Sharing the field among bonds: the XYZ model in a field on an open chain of four sites

Each site has a spin ½ with Pauli matrices X, Y, Z, and a string is a product of these. Enclose the lowest eigenvalue E₀ of
  (a) H = −4X₁X₂ + 3X₂X₃ − 2Y₂Y₃ − 4X₃X₄ − 2Z₁ − 6Z₂ − 6Z₃ − 2Z₄
  (b) H = 4X₁X₂ + Y₁Y₂ + Z₁Z₂ − 5X₂X₃ − Y₂Y₃ + 4X₃X₄ + Y₃Y₄ − 3Z₁ − Z₂ − 4Z₃ − 3Z₄
  (c) H = −9X₁X₂ − 4Y₁Y₂ − 9X₂X₃ − 4Y₂Y₃ − 9X₃X₄ − 4Y₃Y₄ − 6Z₁ − 12Z₂ − 12Z₃ − 6Z₄
  (d) H = −3X₁X₂ − Y₁Y₂ + 2Z₁Z₂ + 2X₂X₃ − Y₂Y₃ + 2Z₂Z₃ − 3X₃X₄ − Y₃Y₄ + 2Z₃Z₄ − 4Z₁ − 4Z₂ − 4Z₃ − 4Z₄

Bounds are rounded outwards (lower ones down, upper ones up). Percentages come from the rounded numbers as printed.

(a) Giving each term its own lowest eigenvalue, E₀ ≥ −29. On one bond, ZZ = q = ±1 is conserved, so YY = −qXX and the second Z is q times the first. That leaves two anticommuting strings, so xXX + yYY + zZZ with fields −b and −b′ has the lowest level qz − √((x − qy)² + (b + qb′)²), listed below for q = 1 and then −1. Each site's field may be divided among its bonds so as to raise the total. Split H into the left sides of
  −4X₁X₂ − 2Z₁ − 3Z₂ ≥ min(−√(4² + 5²), −√(4² + 1²)) = −√41
  3X₂X₃ − 2Y₂Y₃ − 3Z₂ − 3Z₃ ≥ min(−√(5² + 6²), −√(1² + 0²)) = −√61
  −4X₃X₄ − 3Z₃ − 2Z₄ ≥ −√41
So E₀ ≥ −2√41 − √61 ≥ −20.6165.

For an upper bound, start from the state with Z₁ = Z₂ = Z₃ = Z₄ = 1. With c = cos θ and s = sin θ, U = exp(iθG/2) has U†PU = cP + i·sPG if P anticommutes with G. Apply U in turn for
  G = Y₂X₃, c₁ = 12/13, s₁ = 5/13
  G = X₃Y₄, c₂ = 12/13, s₂ = −5/13
  G = Y₁X₂, c₃ = 12/13, s₃ = −5/13
Only products of the fixed strings have nonzero means in the starting state, so ⟨X₁X₂⟩ = −s₃ = 5/13, ⟨X₂X₃⟩ = −s₁ = −5/13, ⟨Y₂Y₃⟩ = s₁c₂c₃ = 720/2197, ⟨X₃X₄⟩ = −s₂ = 5/13, ⟨Z₁⟩ = c₃ = 12/13, ⟨Z₂⟩ = c₁c₃ = 144/169, ⟨Z₃⟩ = c₁c₂ = 144/169, ⟨Z₄⟩ = c₂ = 12/13. This gives ⟨H⟩ = −4·(5/13) + 3·(−5/13) − 2·(720/2197) − 4·(5/13) − 2·(12/13) − 6·(144/169) − 6·(144/169) − 2·(12/13) ≤ −18.8033.

Hence −20.6165 ≤ E₀ ≤ −18.8033, a gap of 9.6% of the trial energy's depth below the spectrum's mean (at 0). Numerically (uncertified) E₀ ≈ −18.8768, so the lower bound has 96% of the slack.

(b) Term by term, E₀ ≥ −28. Split H into the left sides of
  4X₁X₂ + Y₁Y₂ + Z₁Z₂ − 3Z₁ − Z₂ ≥ min(1 − √(3² + 4²), −1 − √(5² + 2²)) = −1 − √29
  −5X₂X₃ − Y₂Y₃ − (5/2)Z₃ ≥ min(−√(4² + (5/2)²), −√(6² + (5/2)²)) = −13/2
  4X₃X₄ + Y₃Y₄ − (3/2)Z₃ − 3Z₄ ≥ min(−√(3² + (9/2)²), −√(5² + (3/2)²)) = −3√13/2
So E₀ ≥ −15/2 − 3√13/2 − √29 ≥ −18.2935.

For an upper bound, take these blocks side by side (unnormalized, with Z = 1 on ↑):
  4|↑↑↑⟩ − 4|↑↑↓⟩ − 7|↑↓↑⟩ + 3|↑↓↓⟩ + 4|↓↑↑⟩ − 2|↓↑↓⟩ − 2|↓↓↑⟩ + |↓↓↓⟩ on sites 1, 2 and 3, with ⟨Z₁⟩ = 13/23, ⟨Z₂⟩ = −11/115, ⟨X₃⟩ = −94/115, ⟨Y₃⟩ = 0, ⟨Z₃⟩ = 11/23, ⟨X₁X₂⟩ = −4/5, ⟨Y₁Y₂⟩ = −44/115, ⟨Z₁Z₂⟩ = −41/115, ⟨X₂X₃⟩ = 96/115, ⟨Y₂Y₃⟩ = 32/115
  2|↑⟩ + |↓⟩ on site 4, with ⟨X₄⟩ = 4/5, ⟨Y₄⟩ = 0, ⟨Z₄⟩ = 3/5
A term's mean is the product of its parts' means in the blocks. This gives ⟨H⟩ = 4·(−4/5) − 44/115 − 41/115 − 5·(96/115) − 32/115 + 4·(−94/115)·(4/5) − 3·(13/23) + 11/115 − 4·(11/23) − 3·(3/5) = −16.32.

Hence −18.2935 ≤ E₀ ≤ −16.32, a gap of 12% of the trial energy's depth below the spectrum's mean (at 0). Numerically E₀ ≈ −16.9007, so the lower bound has 71% of the slack.

(c) Term by term, E₀ ≥ −75. Split H into the left sides of
  −9X₁X₂ − 4Y₁Y₂ − 6Z₁ − 6Z₂ ≥ min(−√(5² + 12²), −√(13² + 0²)) = −13
  −9X₂X₃ − 4Y₂Y₃ − 6Z₂ − 6Z₃ ≥ −13
  −9X₃X₄ − 4Y₃Y₄ − 6Z₃ − 6Z₄ ≥ −13
So E₀ ≥ −39.

Both values of q tie on every bond, as these fields are tuned to make a product state exact. With ⟨Z⟩ = 2/3 and ⟨X⟩ = √5/3 on every site, ⟨H⟩ = −27·(5/9) − 36·(2/3) = −39. The bounds meet, so E₀ = −39.

(d) Term by term, E₀ ≥ −33. Split H into the left sides of
  −3X₁X₂ − Y₁Y₂ + 2Z₁Z₂ − 4Z₁ − (7/2)Z₂ ≥ min(2 − √(2² + (15/2)²), −2 − √(4² + (1/2)²)) = −2 − √65/2
  2X₂X₃ − Y₂Y₃ + 2Z₂Z₃ − (1/2)Z₂ − (1/2)Z₃ ≥ min(2 − √(3² + 1²), −2 − √(1² + 0²)) = −3
  −3X₃X₄ − Y₃Y₄ + 2Z₃Z₄ − (7/2)Z₃ − 4Z₄ ≥ −2 − √65/2
So E₀ ≥ −7 − √65 ≥ −15.0623.

For an upper bound, take these blocks side by side:
  5|↑↑⟩ − 4|↑↓⟩ − 3|↓↑⟩ + |↓↓⟩ on sites 1 and 2, with ⟨Z₁⟩ = 31/51, ⟨X₂⟩ = −46/51, ⟨Y₂⟩ = 0, ⟨Z₂⟩ = 1/3, ⟨X₁X₂⟩ = 2/3, ⟨Y₁Y₂⟩ = 14/51, ⟨Z₁Z₂⟩ = 1/51
  4|↑↑⟩ + 3|↑↓⟩ + 4|↓↑⟩ + |↓↓⟩ on sites 3 and 4, with ⟨X₃⟩ = 19/21, ⟨Y₃⟩ = 0, ⟨Z₃⟩ = 4/21, ⟨Z₄⟩ = 11/21, ⟨X₃X₄⟩ = 16/21, ⟨Y₃Y₄⟩ = 8/21, ⟨Z₃Z₄⟩ = −4/21
This gives ⟨H⟩ = −3·(2/3) − 14/51 + 2·(1/51) + 2·(−46/51)·(19/21) + 2·(1/3)·(4/21) − 3·(16/21) − 8/21 + 2·(−4/21) − 4·(31/51) − 4·(1/3) − 4·(4/21) − 4·(11/21) ≤ −13.4098.

Hence −15.0623 ≤ E₀ ≤ −13.4098, a gap of 12% of the trial energy's depth below the spectrum's mean (at 0). Numerically E₀ ≈ −13.7898, so the lower bound has 77% of the slack.